Two unequal rooms joined by two doors

The hard box 0 < x < 13, 0 < y < 6 has a thin hard wall at x = 7, open for 0 < y < 1 and 2 < y < 5. Bound the lowest levels of the continuum −∇².

Bounds, including those on the lowest level's shift, are rounded outwards (lower ones down, upper ones up). Gaps, percentages and the shift come from the printed numbers.

Without the wall, the first levels are 205π²/6084 = 0.3326 and 313π²/6084 = 0.5078. With the doors shut, the first is 85π²/1764 = 0.475576. At energy E, the mode sin qy with q = mπ/6 has κ = √(q² − E), and with unit value at the wall and zero at both ends, its slope drops there by D = κ(coth 7κ + coth 6κ).

Weinstein's method lowers the levels by relaxing ψ = 0 on the wall to the single condition ∫gψ dy = 0. Take g = 4 on (1, 1.25), 4 on (1.25, 1.75), 12 on (1.75, 2), 9 on (5, 5.25) and 2 on (5.25, 6), so that G = ∫g sin qy dy = [4 cos(q) + 8 cos(7q/4) − 12 cos(2q) + 9 cos(5q) − 7 cos(21q/4) − 2 cos(6q)]/q. At E = 0.416:

m | κ | D | G | G²/D ≤
1 | 0.376622i | −0.9911 | 5.7432 | −33.28
2 | 0.8250 | 1.650 | 3.323 | 6.70
3 | 1.4323 | 2.865 | 5.913 | 12.21
4 | 1.9926 | 3.985 | −4.502 | 5.09
5 | 2.5373 | 5.075 | −1.296 | 0.34
6 | 3.0747 | 6.149 | −5.218 | 4.43
7 | 3.608 | 7.216 | 0.490 | 0.04
8 | 4.139 | 8.278 | 2.029 | 0.50
9 | 4.668 | 9.336 | 0.949 | 0.10
10 | 5.196 | 10.39 | 1.475 | 0.21

The later terms add at most 3.62, for a total of at most −0.04. A negative total means that the constraint removes the one level below E, so λ₁ ≥ 0.416. From above, let ψ solve −∇²ψ = Eψ in each room. Across the doors it is piecewise linear, with 0 at the ends and 1 at 0.5, 5 at 2.5, 6 at 3.5 and 4 at 4.5. Its transform is F = [4 sin(q/2) − 2 sin(q) − 10 sin(2q) + 9 sin(5q/2) + 3 sin(7q/2) + 6 sin(9q/2) − 8 sin(5q)]/q². At E = 0.425:

m | κ | D | F | F²D ≤
1 | 0.3884i | −1.232 | 11.704 | −168.7
2 | 0.8195 | 1.639 | −4.071 | 27.2
3 | 1.429 | 2.858 | −4.626 | 61.2
4 | 1.9903 | 3.981 | 2.764 | 30.5
5 | 2.5355 | 5.071 | 0.932 | 4.5
6 | 3.073 | 6.146 | 1.621 | 16.2
7 | 3.6067 | 7.213 | −0.069 | 0.1
8 | 4.1377 | 8.275 | −0.888 | 6.6
9 | 4.667 | 9.334 | 0.387 | 1.4
10 | 5.195 | 10.39 | 0.090 | 0.1

The later terms add at most 19.7, for a total of at most −1.2. This has the sign of ∫|∇ψ|² − Eψ², so λ₁ ≤ 0.425. With several functions of each kind the sums become matrices, whose negative eigenvalues count the levels. The first row below starts afresh, with a constant g on each piece of wall and a single hat function in each door, and later rows subdivide these, most finely near the wall's tips.

functions g, ψ | λ₁ | λ₂ | λ₃ | λ₄ | λ₁'s gap/shift | time
2, 2 | 0.408 to 0.437 | 0.5146 to 0.5209 | 0.879 to 0.939 | 1.218 to 1.240 | 51% | 0.1 s
7, 7 | 0.4162 to 0.4219 | 0.5160 to 0.5173 | 0.895 to 0.907 | 1.224 to 1.228 | 10% | 0.1 s
14, 16 | 0.4181 to 0.4197 | 0.5164 to 0.5168 | 0.8995 to 0.9024 | 1.225 to 1.227 | 2.8% | 0.1 s
31, 35 | 0.41877 to 0.41890 | 0.5165 to 0.5166 | 0.9006 to 0.9010 | 1.225 to 1.226 | 0.23% | 0.3 s

The shift of λ₁ from the shut room is 0.05667 to 0.05681, and the table divides by the first. That is 40% of what removing the wall would give, with 67% of it open.